Magnetization steps of spins 1 on a sawtooth ring of 9 triangles

All 18 sites have spin s = 1. H = Σ J Sᵢ·Sⱼ over 27 bonds:
J = 1 on the path 1–2–…–18, 1–3, 1–17, 1–18, 3–5, 5–7, 7–9, 9–11, 11–13, 13–15, 15–17
Bound the lowest energy E(S) of each total spin. With M the total Sᶻ, which M are provably the ground state's in H − hM?

Bounds on E(S) are rounded outwards (lower ones down, upper ones up), and the largest ε is rounded up. Gaps, steps and percentages come from the printed numbers.

The polarized state has E(18) = 27×1 = 27. A magnon Σ uᵢS⁻ᵢ lowers this by ε if εuᵢ = Σⱼ J sⱼ(uᵢ − uⱼ). Here Σⱼ J sⱼ is 4 on {1,3,5,7,9,11,13,15,17} and 2 on {2,4,6,8,10,12,14,16,18}, which leads to ε(ε − 4)(ε² − 7ε + 9)²(ε⁶ − 18ε⁵ + 123ε⁴ − 397ε³ + 612ε² − 405ε + 81)² = 0. The largest ε is just under 5.9103 (2-fold). With each spin split into 2s spins 1/2, magnons are bosons whose hard cores and SᶻSᶻ repulsion (J > 0) only raise the energy, so E(18 − k) ≥ 27 − 5.9103k, and ε is the saturation field.

For S = 9, split H − 2M into solvable pieces and their symmetry images, whose minima add up to a lower bound. S(A) sums the spins on the sites A. M′ is a piece's own M:
  0.5 S(1,2,3)² − M′ is least at spin 0: 0.5×0 − 1×0 = 0 [9 images]
The pieces' fields total 2×1 = 2 on 1, 3, 5, 7, 9, 11, 13, 15, 17; 1 on 2, 4, 6, 8, 10, 12, 14, 16, 18. The field missing on single spins costs at most 9×1×1 = 9. Subtract the squares' s(s+1) terms, 27. The sum is −9 − 27 = −36, so at M = S, E(S) ≥ −36 + 2S.

A moment bound minimizes ⟨H⟩ requiring only ⟨O†O⟩ ≥ 0 for spin polynomials O of a given degree (at degree 3, scalars and vectors on connected sites), and that S² acts as S(S+1) in the moments used. From degree 2 it also uses two facts about a sector's lowest state: ⟨[H, Sᵢ·Sⱼ×Sₖ]⟩ = 0, and ⟨[O, [H, O]]⟩ ≥ 0 for O = Σ c Sᵢ·Sⱼ. At S = 9 the sizes are 13 (<0.1 s), 726 (2 s) and 1767 (7 s) moments. Certified bounds on E(S), with the pieces retuned for each S:
S | multiplets | magnons ≥ | pieces ≥ | degree 1 ≥ | degree 2 ≥ | degree 3 ≥ | trial ≤
17 | 17 | 21.089 | 21.000 | 1.114 | 20.670 | 21.077 | 21.090
16 | 153 | 15.179 | 15.000 | −3.597 | 14.775 | 15.212 | 15.363
15 | 951 | 9.269 | 9.000 | −7.876 | 9.314 | 9.729 | 9.997
14 | 4539 | 3.358 | 3.000 | −11.724 | 4.284 | 4.725 | 5.079
13 | 17,595 | −2.552 | −2.000 | −15.140 | −0.311 | 0.151 | 0.580
12 | 57,324 | −8.462 | −6.000 | −18.124 | −4.468 | −4.014 | −3.539
11 | 160,548 | −14.373 | −10.000 | −20.677 | −8.178 | −7.765 | −7.268
10 | 392,598 | −20.283 | −14.000 | −22.797 | −11.436 | −11.078 | −10.618
9 | 847,382 | −26.193 | −18.000 | −24.486 | −14.232 | −13.879 | −13.570
8 | 1,626,322 | −32.103 | −20.000 | −25.743 | −16.496 | −16.001 | −15.391
7 | 2,787,966 | −38.014 | −22.000 | −26.568 | −18.267 | −17.669 | −16.974
6 | 4,276,350 | −43.924 | −24.000 | −26.963 | −19.624 | −18.987 | −18.295
5 | 5,860,206 | −49.834 | −26.000 | −27.001 | −20.620 | −19.980 | −19.348
4 | 7,131,024 | −55.745 | −27.000 | −27.001 | −21.296 | −20.610 | −20.038
3 | 7,596,144 | −61.655 | −27.000 | −27.001 | −21.686 | −20.960 | −20.320
2 | 6,857,307 | −67.565 | −27.000 | −27.001 | −21.859 | −21.170 | −20.566
1 | 4,805,595 | −73.476 | −27.000 | −27.001 | −21.907 | −21.275 | −20.806
0 | 1,730,787 | −79.386 | −27.000 | −27.001 | −21.909 | −21.302 | −21.056

Relative to the spectrum's width, about 27 + 21.056 = 48.056, the worst gaps to the trial energies are 121% for magnons (at S = 0), 14% for pieces (at S = 4), 42% for degree 1 (at S = 17), 2.8% for degree 2 (at S = 3) and 1.4% for degree 3 (at S = 7).

M = S is lowest wherever its trial energy − hS is below the lower bound − hS′ of every other spin S′. That proves these steps below saturation:
  M = 9 between h = −13.57 + 16.001 = 2.431 and −11.078 + 13.57 = 2.492
  M = 16 between h = 15.363 − 9.729 = 5.634 and 21.089 − 15.363 = 5.726
  M = 17 between h = 21.09 − 15.212 = 5.878 and 27 − 21.09 = 5.91
The widest of these, at 8/9 of the full M, spans 1.6% of the saturation field. The table leaves M = 0, 1, 2, 3, 4, 5, 6, 7, 8, 10, 11, 12, 13, 14 and 15 undecided.